A two-electron ZnSe quantum dot in a magnetic field

Two electrons move in a continuous plane with ħω₀ = 3 meV of parabolic confinement and a perpendicular field of 3 T. ZnSe is modelled by one band with m* = 0.16, dielectric constant 9 and |g*| = 1.1, taking 1 hartree = 27211.4 meV and μ_B = 0.057884 meV/T as exact. Is the ground state a singlet or a triplet?

Bounds on ε, on energies and on the fields at which levels change order are rounded outwards (lower ones down, upper ones up). Percentages come from the printed bounds.

In meV, ½ħω_c = 0.057884 × 3/0.16 = 1.085325, ħω = √(3² + 1.085325²) = 3.190287, and the effective hartree is 27211.4 × 0.16/9² = 53.75091. So the relative motion is p² + r²/4 + λ/r with λ = √(53.75091/3.190287) = 4.104668. If λ/r raises its lowest level of angular momentum m by ε, the energy is 3.190287(2 + m + ε) − 1.085325m, less 1.1 × 0.057884 × 3 = 0.191017 for the triplets of odd m. Only m ≥ 0 can win.

In the free state, Bazley gives ε ≥ min(λ/⟨r⟩, 2), and first order ε ≤ λ⟨r⟩/(2m + 1). The tangent 1/r ≥ 3/2a − r²/2a³ leaves an oscillator.
m | ⟨r⟩ | Bazley | a | tangent | first order
0 | √(π/2) | 2.000 | 2.2 | 2.7986 + 1(√0.2290 − 1), so 2.277 | 5.145
1 | (3/2)√(π/2) | 2.000 | 2.5 | 2.4628 + 2(√0.4746 − 1), so 1.840 | 2.573
2 | (15/8)√(π/2) | 1.746 | 2.8 | 2.1989 + 3(√0.6260 − 1), so 1.572 | 1.930

Now let f be that state times n powers of r. Rayleigh–Ritz gives upper bounds, and the inner projection λ/r ≥ λ|g⟩⟨g|r|g⟩⁻¹⟨g|, on the functions g = (free Hamiltonian − energy)f, gives lower ones.
m | at λ = 0 | simple bounds | n = 8
0 | 6.381 | [13.644, 22.795] | [15.63267, 15.63268]
1 | 8.295 | [14.675, 16.504] | [15.20869, 15.20870]
2 | 10.590 | [16.160, 16.748] | [16.23484, 16.23485]
The tangent at a = 3.1 puts m = 3 above 16.941 even with the Zeeman term, and rises by about 1.6 for each further m. So the ground state is the m = 1 triplet, with the m = 0 singlet 0.42397 to 0.42399 meV higher. Of the listed m, the simple bounds would leave m = 0, 1 and 2 open.

The first five m have these energies at other fields, where a higher m may lie lower.
B (T) | ħω | λ | m = 0 | m = 1 | m = 2 | m = 3 | m = 4
0 | √(9 + 0²) = 3.000 | 4.233 | [14.891, 14.892] | [15.676, 15.677] | [17.460, 17.461] | [19.705, 19.706] | [22.187, 22.188]
0.75 | √(9 + 0.2713²) = 3.012 | 4.224 | [14.939, 14.940] | [15.409, 15.410] | [16.978, 16.979] | [18.915, 18.916] | [21.184, 21.185]
1.5 | √(9 + 0.5427²) = 3.049 | 4.199 | [15.081, 15.082] | [15.245, 15.246] | [16.617, 16.618] | [18.265, 18.266] | [20.343, 20.344]
4.5 | √(9 + 1.628²) = 3.413 | 3.968 | [16.491, 16.492] | [15.509, 15.510] | [16.250, 16.251] | [16.931, 16.932] | [18.444, 18.445]
6 | √(9 + 2.171²) = 3.703 | 3.810 | [17.592, 17.593] | [16.079, 16.080] | [16.585, 16.586] | [16.875, 16.876] | [18.204, 18.205]
9 | √(9 + 3.256²) = 4.427 | 3.484 | [20.282, 20.283] | [17.773, 17.774] | [17.925, 17.926] | [17.565, 17.566] | [18.660, 18.661]

These selected pairs of levels provably change order:
m | n | between (T) | width/upper end | time
0 and 1 | 2 | not resolved | – | –
0 and 1 | 3 | 1.885 and 1.933 | 2.5% | 0.27 s
0 and 1 | 4 | 1.91023 and 1.91024 | 0.00052% | 0.18 s
1 and 3 | 8 | 8.30675 and 8.30676 | 0.00012% | 0.28 s
1 and 2 | 8 | 10.74306 and 10.74307 | 9.3×10⁻⁵% | 0.28 s